Weighted clusters for the spin-1 bilinear-biquadratic model on the stacked honeycomb lattice, J = (1, 0.6), b = 0.5

Spins 1 sit on the infinite stacked honeycomb lattice (identical layers directly above each other). Its 3D cell has two sites (A1, A2), and A2(−1,0,0) is A2 shifted by (−1,0,0) cells. Each cell's five bonds form two symmetry classes:
class 1, J₁ = 1: A1–A2, A1–A2(−1,0,0), A1–A2(0,−1,0) (in a layer, making sheets)
class 2, J₂ = 0.6: A1–A1(0,0,1), A2–A2(0,0,1) (between layers, making chains)
H = Σ J [Sᵢ·Sⱼ + b (Sᵢ·Sⱼ)²] counts each bond once, with b = 0.5 and ħ = 1. Bound the ground-state energy per site, e.

Bounds are rounded outwards (lower ones down, upper ones up). Unless stated otherwise, gaps and percentages come from the printed numbers.

Let c₁, c₂ be the means of ⟨S·S⟩ over each class and q₁, q₂ those of ⟨(S·S)²⟩ over each class. Then e = 1.5 c₁ + 0.6 c₂ + 0.75 q₁ + 0.3 q₂. One bond has S·S = −2, −1, 1 at total spin 0, 1, 2, with levels 0, −0.5, 1.5 in class 1; 0, −0.3, 0.9 in class 2. Term by term, e ≥ −(3/2) × 0.5 − 0.3 = −1.0500.

Any state bounds e from above. These repeat a unit along the given cell vectors, perhaps with commuting or disjoint gates on top, so that interval arithmetic can evaluate them on the infinite lattice.
optimized unit | repeated by | e ≤
four unentangled spins | (1,0,0) (0,1,0) (0,0,2) | 10⁻⁶
two 10-site clusters | (2,−1,−2) (1,0,2) (1,−2,0) | −0.0940
two 10-site clusters joined by four 3-site and four 2-site gates | (2,−1,−2) (1,0,2) (1,−2,0) | −0.1437

For Anderson's cluster bound, spread one cell's total couplings, 3 for c₁, 1.2 for c₂, 1.5 for q₁ and 0.6 for q₂, over the matching terms in a cluster, to make an operator W. Averaged over its symmetry copies, ⟨W⟩ = 2e in the ground state, so e ≥ λ/2 for its lowest eigenvalue λ. The weights can be tuned, and other terms added with weights that cancel over equivalent places, since neither changes that average. These are six of 27 clusters tried with tuned weights, each the best trade-off of bound and simplicity in its size range, except V, picked as a weaker contrast:
I, a class-2 bond with two of its eight neighbours: A1, A1(0,0,1), A2(−1,0,0), A2(0,−1,0)
II, A1 with four of its five neighbours: A1, A2(−1,0,0), A2(0,−1,0), A1(0,0,1), A1(0,0,−1)
III, A1 with its five neighbours: A1, A1(0,0,1), A1(0,0,−1), A2, A2(−1,0,0), A2(0,−1,0)
IV, a class-2 bond with six of its eight neighbours: A1, A1(0,0,1), A2(−1,0,0), A2(0,−1,0), A2(−1,0,1), A2(0,−1,1), A2, A1(0,0,−1)
V, a class-2 bond with six of its eight neighbours: A1, A1(0,0,1), A2, A2(−1,0,0), A2(0,−1,0), A2(0,0,1), A2(−1,0,1), A2(0,−1,1)
VI, a class-2 bond with its eight neighbours: A1, A1(0,0,1), A1(0,0,−1), A1(0,0,2), A2, A2(−1,0,0), A2(0,−1,0), A2(0,0,1), A2(−1,0,1), A2(0,−1,1)

The table has certified lower bounds on e, with the number of free weights in brackets. The gap is from a row's best bound to the best trial state's energy, relative to 1.5437, that state's depth below the infinite-temperature energy 1.4.
cluster | sites | bonds by class | equal weights | tuned weights | added pair terms | added four-site terms | gap | seconds
I | 4 | 2+1 | −0.5450 | none free | none free | none free | 26% | <0.1
II | 5 | 2+2 | −0.4865 | none free | none free | none free | 22% | 0.1
III | 6 | 3+2 | −0.2847 | none free | none free | none free | 9.1% | 0.1
IV | 8 | 5+4 | −0.4083 | −0.2780 (8) | −0.2668 (22) | −0.2650 (75) | 7.9% | 16
V | 8 | 6+4 | −0.3911 | −0.3121 (2) | none free | none free | 11% | 0.6
VI | 10 | 6+6 | −0.3342 | −0.2701 (4) | −0.2623 (6) | not run | 7.7% | 9
On VI, tuned weights close 34% of the gap from −0.3342 and added pair terms 4.1%. The 6 sites of III beat the 8 of V by 0.0274.

Number the sites of VI from 1 to 10. Each row's terms share its weight evenly.
for | terms | equal weight | mean in a ground state of that W | tuned weight
c₁ | 1–5, 1–6, 1–7, 2–8, 2–9, 2–10 | 3 | −1.162 | 3
c₂ | 1–2 | 0.2 | −0.671 | 0.58
c₂ | 1–3, 2–4 | 0.4 | −0.907 | 0.5
c₂ | 5–8, 6–9, 7–10 | 0.6 | −1.406 | 0.12
q₁ | 1–5, 1–6, 1–7, 2–8, 2–9, 2–10 | 1.5 | 1.938 | 1.5
q₂ | 1–2 | 0.1 | 1.723 | 0.24
q₂ | 1–3, 2–4 | 0.2 | 1.863 | 0.22
q₂ | 5–8, 6–9, 7–10 | 0.3 | 2.353 | 0.14
Equal weights let c₂ be −1.406 on 5–8 but −0.671 on the equivalent 1–2. Tuning gives these two terms the weights 0.040 and 0.58, and both means become −1.060 in a mixture of the tuned W's lowest states. For total Sᶻ = 0, 1, 2, 3, 4, W's lowest levels are −0.5401, −0.5346, −0.5221, −0.4993, −0.4596, and no other sector goes below the least of them. With these rounded weights, interval Cholesky factorization proves W ≥ −0.5401, so e ≥ −0.2701.

That optimum still tells apart operators that the lattice makes equivalent. Added terms equalize the sets (a) and (b) in turn.
set | added terms | mean just before its turn | weight
(a) | (S·S)² on 1–8, 1–9, 1–10, 2–5, 2–6, 2–7 | 1.052 | 0.2821
(a) | (S·S)² on 3–5, 3–6, 3–7, 4–8, 4–9, 4–10 | 1.016 | −0.2821
(b) | S·S on 1–8, 1–9, 1–10, 2–5, 2–6, 2–7 | 0.927 | −0.1614
(b) | S·S on 3–5, 3–6, 3–7, 4–8, 4–9, 4–10 | 0.940 | 0.1614
The eight earlier weights are now 3, 0.5657, 0.5066, 0.1277, 1.5, 0.2567, 0.2037, 0.1396. With this rounding, W ≥ −0.5248, so e ≥ −0.2624, a gain of 0.0077. With unrounded weights, the two steps bring 91% and 9% of the gain. The table's −0.2623 comes from a separate certificate, with the weights tuned to seven decimals.

The best lower bound is the table's entry for VI with added pair terms, whose certificate isn't printed. So −0.2623 ≤ e ≤ −0.1437, which is 0.1437 to 0.2623 below the unentangled state's 0. Diagonalizing 12 sites with periods (1,0,1) (1,0,−2) (1,−2,0) gives an uncertified 0.0000, which the upper bound rules out for the infinite lattice.
uncertified mean | optimum of cluster VI | best trial state | difference × coefficient in e
c₁ | −1.1976 | −1.1483 | 0.0740
c₂ | −1.0575 | −0.8852 | 0.1034
q₁ | 2.0840 | 2.0560 | −0.0210
q₂ | 2.0188 | 1.8925 | −0.0379
The last column adds up to 0.1185, which differs from cluster VI's gap of 0.1186 owing to rounding.

Retuning cluster IV, without added terms, at other values of b gives these bounds, beside its uncertified means:
b | e ≥ | c₁ | c₂ | q₁ | q₂
−0.1 | −3.0127 | −1.26 | −1.08 | 2.33 | 2.10
0.1 | −2.0727 | −1.25 | −1.09 | 2.26 | 2.08
0.3 | −1.1568 | −1.24 | −1.09 | 2.18 | 2.05
0.7 | 0.3800 | −0.82 | −0.55 | 1.25 | 1.49
0.9 | 0.9093 | −0.76 | −0.40 | 1.15 | 1.35
1.3 | 1.8279 | −0.61 | −0.15 | 1.02 | 1.09
Used as a trial state at another b, the original ground state has energy e + (1.5 q₁ + 0.6 q₂)(b − 0.5), which can't be below that row's bound. Since e ≤ −0.1437, b = 0.9 gives 1.5 q₁ + 0.6 q₂ ≥ (0.9093 + 0.1437)/0.4 ≥ 2.632 and b = −0.1 gives 1.5 q₁ + 0.6 q₂ ≤ (−3.0127 + 0.1437)/(−0.6) ≤ 4.782.